Two-sided bounds on the π ionization energies of uracil

Uracil, C₄H₄N₂O₂, is the planar ring NH–C(O)–NH–C(O)–CH–CH, numbered 1 to 6 in that order, with O7 on C2 and O8 on C4. The ring atoms lie on a circle in the yz plane, with z pointing from its centre to N1 and numbers increasing from +z towards +y, and outside bonds are radial. It has N1–C2 = 1.39, C2–N3 = 1.39, N3–C4 = 1.40, C4–C5 = 1.47, C5–C6 = 1.36, C6–N1 = 1.37, C2–O7 = 1.22, C4–O8 = 1.22, N–H = 1.01 and C–H = 1.09 Å. Ĥ is the Coulomb Hamiltonian of 10 π electrons (48 more are frozen) in 8 orbitals: π₁² π₂² π₃² π₄² π₅² of Hartree–Fock (RHF) in cc-pVDZ, and the 3 virtual π combinations closest to the STO-3G space. Its rounded integrals define a finite-basis problem, not the continuum one. Energies are in eV, with totals counted from E(RHF) = −412.495 Eh. The Fock levels are π₁ −17.97 (25% on C2), π₂ −15.30 (30% on O8), π₃ −14.11 (25% on O7), π₄ −11.55 (44% on N3), π₅ −9.74 (44% on C5), π₆ 5.01 (41% on C6), π₇ 6.73 (48% on C2) and π₈ 10.51 (28% on C4). Percentages are uncertified weights of orbitals on atoms and, below, of vectors in excitations i → a of the RHF determinant (only the largest are listed).

ψ is the lowest of 1176 ¹A′ states (in Cs). Bound the vertical ionization energies I₁ ≤ I₂ ≤ …, counted within each symmetry, to ²A″ states of C₄H₄N₂O₂⁺ in the same orbitals, with trial spaces of up to n + 1 holes and n particles (1h, 2h1p, …) and sharp floors under higher levels. Bounds are rounded outwards. Widths are taken from the printed bounds; other table entries, intermediate steps and diagnostics use unrounded values.

As exceptions, the intervals for I + ε and comparisons between bounds come from the printed numbers. In the tables, the Ritz value θ₁ is an upper bound, and so is rounded up.

A converged Temple bound fixes ψ's energy at −1.7841. Counted from there, Ritz values θ_j are upper bounds on I_j. Let W be the Gram matrix of their residuals, with W₁₁ = σ₁². Let β_m be level m + 1, rounded down after an untimed diagonalization and proved by a Cholesky factorization, so that I_(m+1) ≥ β_m. If θ_m < β_m, the eigenvalues of the m×m matrix θ_j δ_jk − W_jk/√((β_m − θ_j)(β_m − θ_k)) are lower bounds on I₁ to I_m (Lehmann; Temple for m = 1).

²A″ has 2352 states, beginning with 85% π₅ hole, 83% π₄ hole, 73% π₃ hole and 66% π₂ hole, and β₁ = 10.25, β₂ = 12.64 and β₃ = 13.43. The bare π₅ hole has θ = 9.742 + 1.784, and 28% of its variance is from 2h1p terms; its largest part is 3.8% π₁² π₅ → π₇². At 3h2p, θ₁ = 9.212, θ₂ = 10.495, W₁₁ = 6.511, W₂₂ = 8.684 and |W₁₂| = 0.1129. Temple gives I₁ ≥ 9.212 − 6.511/(10.25 − 9.212) ≈ 2.93. For m = 2 the diagonal is 9.212 − 6.511/3.428 = 7.31 and 10.495 − 8.684/2.145 = 6.45, and the coupling 0.1129/√(3.428×2.145) = 0.0416, so I₁ ≥ 6.44 and I₂ ≥ 7.31.
space | size | ms | θ₁ | σ₁ | I₁ ≥ (m = 1) | I₁ ≥ (m = 2) | I₁ ≥ (m = 3) | I₂ without β₁ | I₃ without β₂
1h | 5 | 11 | 11.53 | 6.97 | – | – | – | ≤ 13.34 | ≤ 15.90
2h1p | 80 | 10 | 10.65 | 6.43 | – | −45.17 | – | [−10.08, 11.93] | ≤ 14.43
3h2p | 470 | 18 | 9.22 | 2.55 | 2.93 | 6.44 | −7.50 | [7.55, 10.50] | [7.76, 12.96]
4h3p | 1280 | 200 | 9.10 | 1.66 | 6.70 | 8.31 | 7.79 | [8.98, 10.33] | [9.33, 12.73]
5h4p | 2027 | 760 | 9.046 | 0.413 | 8.903 | 8.997 | 9.005 | [10.183, 10.264] | [12.22, 12.66]
6h5p | 2312 | 1000 | 9.0428 | 0.173 | 9.0178 | 9.0344 | 9.0359 | [10.245, 10.260] | [12.589, 12.648]
At 6h5p, m = 3 is 3.6 times as tight as Temple. At 3h2p, m = 3 is 2.7 times looser than Temple.

The best bounds, including those from β, compare with Koopmans' theorem (ε is the Fock level, as rounded) as follows, for the distinct tabulated levels enclosed to within 2 eV:
state | largest part | I | width/I | Koopmans' −ε | I + ε
1 ²A″ | 85% π₅ hole | [9.0359, 9.0428] | 0.076% | 9.74 | [−0.7041, −0.6972]
2 ²A″ | 83% π₄ hole | [10.25, 10.260] | 0.098% | 11.55 | [−1.300, −1.290]
3 ²A″ | 73% π₃ hole | [12.64, 12.648] | 0.063% | 14.11 | [−1.470, −1.462]